Anisotropic chiral Rabi model: bounds on ⟨a†a⟩

A doublet (σz = ±1, σ₊ = σ₋† = |↑⟩⟨↓|) couples to untruncated oscillators a and b. In units of a's quantum,
H = a†a + b†b + 0.25σz + 0.8(aσ₊ + a†σ₋) + (b†σ₊ + bσ₋).
Enclose ⟨a†a⟩ in the lowest of the states that H connects to |0,0,↓⟩ (no quanta in a, none in b).

Bounds are rounded outwards (lower ones down, upper ones up), and pivots are rounded down. Widths come from the printed numbers.

aσ₊ annihilates |0,0,↓⟩, and b†σ₊ and a†σ₋ alternately generate |0,0,↓⟩, |0,1,↑⟩, |1,1,↓⟩, |1,2,↑⟩, |2,2,↓⟩, …. In this chain d(n) = ⟨n|H|n⟩ and β(n) = ⟨n−1|H|n⟩², counting sites from 0.
|j,j,↓⟩: d(2j) = j + j − 0.25 = 2j − 0.25, β(2j) = 0.64j.
|j,j+1,↑⟩: d(2j+1) = j + (j+1) + 0.25 = 2j + 1.25, β(2j+1) = j+1.
Thus d = −0.25, 1.25, 1.75, 3.25, 3.75, 5.25, 5.75, 7.25, … and β = 0, 1, 0.64, 2, 1.28, 3, 1.92, 4, ….

The lowest state is a trial state for H + εa†a, whose lowest level therefore obeys E(ε) ≤ E(0) + ε⟨a†a⟩. So E(0) is needed from above, and E(±ε) from below. The state ψ = (50, −28, 11, −4, 1) has Σψ² = 3422 and Σdψ² = −625 + 980 + 211.75 + 52 + 3.75 = 622.5, and the links subtract 2(1400√1 + 308√0.64 + 44√2 + 4√1.28) ≥ 3426.3, so ⟨H⟩ ≤ (622.5 − 3426.3)/3422 ≤ −0.8193. Its own value of a†a, (121 + 16 + 2)/3422 ≈ 0.0406, is no bound.

For ε = 0.05, d(2j) = 2.05j − 0.25 and d(2j+1) = 2.05j + 1.25. For any weight q > 0, a link can lower the energy by at most qψ(n)² + (β/q)ψ(n−1)², by a completed square. So H ≥ diag R, with R(n) = d(n) − q(n) − β(n+1)/q(n+1) and q(0) = 0. The weights q(2j) = 1.6j and q(2j+1) = 1.6(j+1) give
R(2j) = 2.05j − 0.25 − 1.6j − 0.625 = 0.45j − 0.875,
R(2j+1) = 2.05j + 1.25 − 1.6(j+1) − 0.4 = 0.45j − 0.75.
Beyond site 4, R(n) ≥ R(5) = 0.15 ≥ x = −0.8178, so there the pivots of H − x, eliminated inwards by p(n) = d(n) − x − β(n+1)/p(n+1), are at least q(n). From q(5) = 4.8, rounding down:
p(4): 4.6678 − 3/4.8 → 4.0428
p(3): 4.1178 − 1.28/4.0428 → 3.8011
p(2): 2.6178 − 2/3.8011 → 2.0916
p(1): 2.0678 − 0.64/2.0916 → 1.7618
p(0): 0.5678 − 1/1.7618 → 0.0001
All are positive, so E(0.05) ≥ −0.8178.

For ε = −0.05, d(2j) = 1.95j − 0.25 and d(2j+1) = 1.95j + 1.25. The same q gives R(2j) = 0.35j − 0.875 and R(2j+1) = 0.35j − 0.75. Beyond site 4, R(n) ≥ R(5) = −0.05 ≥ x = −0.822, and from q(5) = 4.8:
p(4): 4.472 − 3/4.8 → 3.847
p(3): 4.022 − 1.28/3.847 → 3.6892
p(2): 2.522 − 2/3.6892 → 1.9798
p(1): 2.072 − 0.64/1.9798 → 1.7487
p(0): 0.572 − 1/1.7487 → 0.0001
So E(−0.05) ≥ −0.822.

Hence ⟨a†a⟩ ≥ (−0.8178 + 0.8193)/0.05 = 0.03 and ⟨a†a⟩ ≤ (−0.8193 + 0.822)/0.05 = 0.054. With more digits in the energies, and ⟨a†a⟩ ≈ 0.0422 as the scale:
last site kept | ε | lower | upper | width/⟨a†a⟩
2 | ±0.1 | −0.15 | 0.24 | 9.2
2 | ±0.01 | −1.85 | 1.93 | 90
2 | ±0.001 | −18.8 | 18.9 | 893
4 | ±0.1 | 0.0375 | 0.0474 | 0.23
4 | ±0.01 | 0.019 | 0.066 | 1.1
4 | ±0.001 | −0.19 | 0.27 | 11
9 | ±0.1 | 0.0397 | 0.0451 | 0.13
9 | ±0.01 | 0.04197 | 0.04251 | 0.013
9 | ±0.001 | 0.042212 | 0.042267 | 0.0013

The curvature −E″(0) ≈ 0.053 adds about 0.053|ε| to the width at small ε, while errors in the energies are divided by |ε|. From the row with last site 9 and ε = ±0.001, 0.042212 ≤ ⟨a†a⟩ ≤ 0.042267.